Partition function of an Ising antiferromagnet on a random cubic graph

Spins σ = ±1 on sites a to n have H = −ΣJσσ′ over 21 bonds.
J = −1: ae, ai, am, bd, bf, bk, cg, ci, cj, dg, dh, eh, em, fj, fk, gi, hn, jl, kl, ln, mn
Bound ln Z at kT = 2.

Bounds are rounded outwards (lower ones down, upper ones up), and the gaps between them come from the printed numbers.

As a trial state, keep only the tree ai, bd, cj, dg, dh, eh, fj, fk, gi, hn, kl, ln, mn. Correlations multiply along it, with t = tanh(1/2) = 0.46212, so the other bonds' J⟨σσ⟩ are: ae via igdh, t⁵; am via igdhn, −t⁶; bf via dhnlk, −t⁶; bk via dhnl, t⁵; cg via jfklnhd, −t⁸; ci via jfklnhdg, t⁹; em via hn, t³; jl via fk, t³. Gibbs–Bogoliubov adds (2t³ + 2t⁵ − 2t⁶ − t⁸ + t⁹)/T to 14 ln 2 + 13 ln cosh(1/2), so ln Z ≥ 11.375. Retuning the tree's correlations gives 11.417, with eh moving most, to −0.60.

If a random tree contains each bond with probability ρ, then H is the mean of tree models with couplings J/ρ, and convexity bounds ln Z from above. With the two trees
ae, ai, am, bd, bk, cg, dg, eh, fj, gi, jl, ln, mn
ae, ai, bf, cg, ci, cj, dh, em, fj, fk, hn, kl, mn
equally likely, ln Z ≤ 14 ln 2 + 5 ln cosh(1/2) + 8 ln cosh(1) ≤ 13.775. Over all 27,232 spanning trees, ρ is the effective resistance: it runs from about 0.54 on em to about 0.73 on ai. The unrounded values give 13.573.

Any n sites can hold Σρ ≤ n − 1, and within that limit the best ρ evens out |J|/ρ. The densest part is the whole graph, with Σ|J| = 21 for 13 tree bonds. So ln Z ≤ 14 ln 2 + 13 ln cosh(21/26) ≤ 13.551, whatever the signs.

Splitting Z by the relative signs of some spins merges them into one, which feels the sum of their fields. Each line bounds one branch's ln Z with its own best ρ, after any constant ΣJσσ′/T among the merged spins.
a = e: field −h − i − 2m; −1/2 + 13 ln 2 + ln cosh(1) + 11 ln cosh(9/11) ≤ 12.277
a = −e: field h − i; 1/2 + 13 ln 2 + 11 ln cosh(17/22) + ln cosh(1/2) ≤ 12.633
a = e = n: field −2h − i − l − 3m; −1/2 + 12 ln 2 + ln cosh(3/2) + ln cosh(1) + 9 ln cosh(5/6) ≤ 11.926
a = e = −n: field −i + l − m; −1/2 + 12 ln 2 + 9 ln cosh(7/9) + 2 ln cosh(1/2) ≤ 10.544
a = −e = n: field −i − l − m; 1/2 + 12 ln 2 + 9 ln cosh(7/9) + 2 ln cosh(1/2) ≤ 11.544
a = −e = −n: field 2h − i + l + m; 1/2 + 12 ln 2 + ln cosh(1) + 9 ln cosh(5/6) + ln cosh(1/2) ≤ 12.191
a = e = n = k: field −b − f − 2h − i − 2l − 3m; −1/2 + 11 ln 2 + ln cosh(3/2) + 2 ln cosh(1) + 7 ln cosh(13/14) ≤ 11.5111
a = e = n = −k: field b + f − 2h − i − 3m; −1/2 + 11 ln 2 + ln cosh(3/2) + ln cosh(1) + 7 ln cosh(6/7) + ln cosh(1/2) ≤ 10.8411
a = e = −n = k: field −b − f − i − m; −1/2 + 11 ln 2 + 7 ln cosh(11/14) + 3 ln cosh(1/2) ≤ 9.4543
a = e = −n = −k: field b + f − i + 2l − m; −1/2 + 11 ln 2 + ln cosh(1) + 7 ln cosh(6/7) + 2 ln cosh(1/2) ≤ 10.1058
a = −e = n = k: field −b − f − i − 2l − m; 1/2 + 11 ln 2 + ln cosh(1) + 7 ln cosh(6/7) + 2 ln cosh(1/2) ≤ 11.1058
a = −e = n = −k: field b + f − i − m; 1/2 + 11 ln 2 + 7 ln cosh(11/14) + 3 ln cosh(1/2) ≤ 10.4543
a = −e = −n = k: field −b − f + 2h − i + m; 1/2 + 11 ln 2 + ln cosh(1) + 7 ln cosh(6/7) + 2 ln cosh(1/2) ≤ 11.1058
a = −e = −n = −k: field b + f + 2h − i + 2l + m; 1/2 + 11 ln 2 + 2 ln cosh(1) + 7 ln cosh(13/14) + ln cosh(1/2) ≤ 11.7758
The table sums Z over these branches and those of further splits, giving each its own retuned tree for the lower bound. The spins are picked greedily for the upper bound, in an untimed search. Gaps are relative to ln Z − 14 ln 2, which by enumeration is 2.267.
spins merged | ln Z ≥ | ln Z ≤ | gap | time
ae | 11.488 | 13.164 | 74% | 0.2 s
aen | 11.565 | 13.101 | 68% | 0.2 s
aenk | 11.644 | 13.094 | 64% | 0.4 s
aenkf | 11.777 | 12.712 | 41% | 0.6 s
aenkfc | 11.895 | 12.497 | 27% | 1 s
aenkfci | 11.938 | 12.175 | 10% | 1 s
aenkfcid | 11.964 | 12.070 | 4.7% | 1 s

Of three rings of 3 bonds, all are frustrated; of two rings of 4 bonds, none is frustrated. Enumeration gives the levels −15 (×2), −13 (×30), −11 (×132), −9 (×378), … and ln Z = 11.971. Bethe's choice ρ = 1 gives 12.226, which the bounds already show to be too high. At other temperatures, without branching, ln Z is bounded as follows.
T | tree ≥ | exact | reweighted ≤
8 | 9.80 | 9.86 | 9.97
4 | 10.11 | 10.31 | 10.74
1 | 16.71 | 17.28 | 22.20
1/2 | 30.85 | 30.95 | 42.72